Sum-rule bounds on the Van Vleck susceptibility of FBO

FBO is linear, in the order F–B–O along z. It has F–B = 1.29 Å and B–O = 1.21 Å. Ĥ is the Coulomb Hamiltonian of 6 electrons (16 more are frozen) in 6 orbitals: 7σ² 2π⁴ of Hartree–Fock (RHF) in aug-cc-pVDZ, and the 3 virtual combinations spanning their coupled response to a magnetic field along x. Its rounded integrals define a finite-basis problem, not the continuum one. Energies are in Eh, with totals counted from E(RHF) = −199.096 Eh. The Fock levels are 7σ −0.640 (89% on O), 2π −0.526 (78% on O), v₁ 0.490, v₂ 0.714 and v₃ 0.967. Percentages are uncertified weights of orbitals on atoms and, below, of vectors in excitations i → a of the RHF determinant (only the largest are listed).

ψ is the lowest of 52 ¹A₁ states (in C₂v). An excited state n, at ω above it, has strength s = |⟨n|L_x|ψ⟩|², with the electrons' angular momentum taken about the centre of nuclear charge. Bound ξ_xx = ½Σs/ω in atomic units, from the sums m_k = Σsωᵏ, which are expectation values in ψ, and a sharp floor under ω. Bounds are rounded outwards. Widths are taken from the printed bounds; other table entries, intermediate steps and diagnostics use unrounded values.

L_x takes ψ into 43 excited ¹B₂ states, as 39% 2π → v₂, 31% 7σ → v₁ and 29% 2π → v₃. The lowest (91% 7σ → v₁) has ω ≥ Δ = 0.736. Both ψ and Δ come from an untimed diagonalization, and are then verified. The sums are m₀ = 18.7280, m₁ = 19.6302, m₂ = 21.0949 and m₃ = 23.1758. Putting every ω at Δ gives Unsöld's ξ_xx ≤ ½m₀/Δ = 9.3640/0.736 ≈ 12.8. The mean is a₁ = m₁/m₀ = 1.0482, so by convexity ξ_xx ≥ 9.3640/1.0482 ≈ 8.93. With the variance b₁² = m₂/m₀ − a₁² ≈ 0.0277, the worst case is a 2×2 matrix with elements a₁, b₁ and a* that has one level at Δ. That needs a* = 0.736 + 0.0277/(1.0482 − 0.736) ≈ 0.825, so ξ_xx ≤ 9.3640/(1.0482 − 0.0277/0.8248) ≈ 9.23. From m₃ the true element is a₂ ≈ 1.003, and 9.3640/(1.0482 − 0.0277/1.003) ≈ 9.175 is a lower bound again. In general the sums through m_2k fix k Lanczos steps, and ξ_xx = ½m₀/(a₁ − b₁²/(a₂ − b₂²/…)). As the derivatives of 1/ω alternate in sign, this is too low when cut off after a_k (Gauss), and too high when closed by the a* that puts a pole at Δ (Radau):
k | a_k | b_k | a* | ξ_xx ≥ | ≤ | width/middle
1 | 1.048 | 0.1665 | 0.8248 | 8.93 | 9.23 | 3.3%
2 | 1.003 | 0.2512 | 1.090 | 9.175 | 9.191 | 0.17%
3 | 1.592 | 0.5276 | 1.290 | 9.1857 | 9.1875 | 0.020%

The 3 steps take 0.2 ms. At k = 2, Gauss puts the rounded strengths 8.11 at 0.858 and 10.62 at 1.194, and Radau 2.98 at 0.736, 13.16 at 1.061 and 2.59 at 1.344. The uncertified spectrum's main lines are 2.12 at 0.736 (91% 7σ → v₁), 5.68 at 0.917 (87% 2π → v₂) and 10.8 at 1.170 (90% 2π → v₃). Radau's pole at Δ gives 22% of its bound, and the real level 16% of ξ_xx. The upper side has 24% of the unrounded slack.

For comparison, coupled Hartree–Fock with all electrons and all of aug-cc-pVDZ gives ξ_xx = 19.4 (uncertified).

Changing B–O from 1.21 Å, with new orbitals:
B–O | Δ | m₀ | a₁ | b₁ | ξ_xx at k = 1 | at k = 3
1.10 Å | 0.802 | 17.62 | 1.065 | 0.156 | [8.27, 8.50] | [8.45505, 8.45579]
1.40 Å | 0.612 | 21.33 | 1.060 | 0.200 | [10.06, 10.64] | [10.5898, 10.5937]
1.60 Å | 0.479 | 22.12 | 0.9942 | 0.259 | [11.1, 12.6] | [12.186, 12.227]
1.90 Å | 0.142 | 15.23 | 1.105 | 0.424 | [6.88, 13.65] | [10.83, 11.66]

So ξ_xx is higher at 1.60 Å than at any other value shown.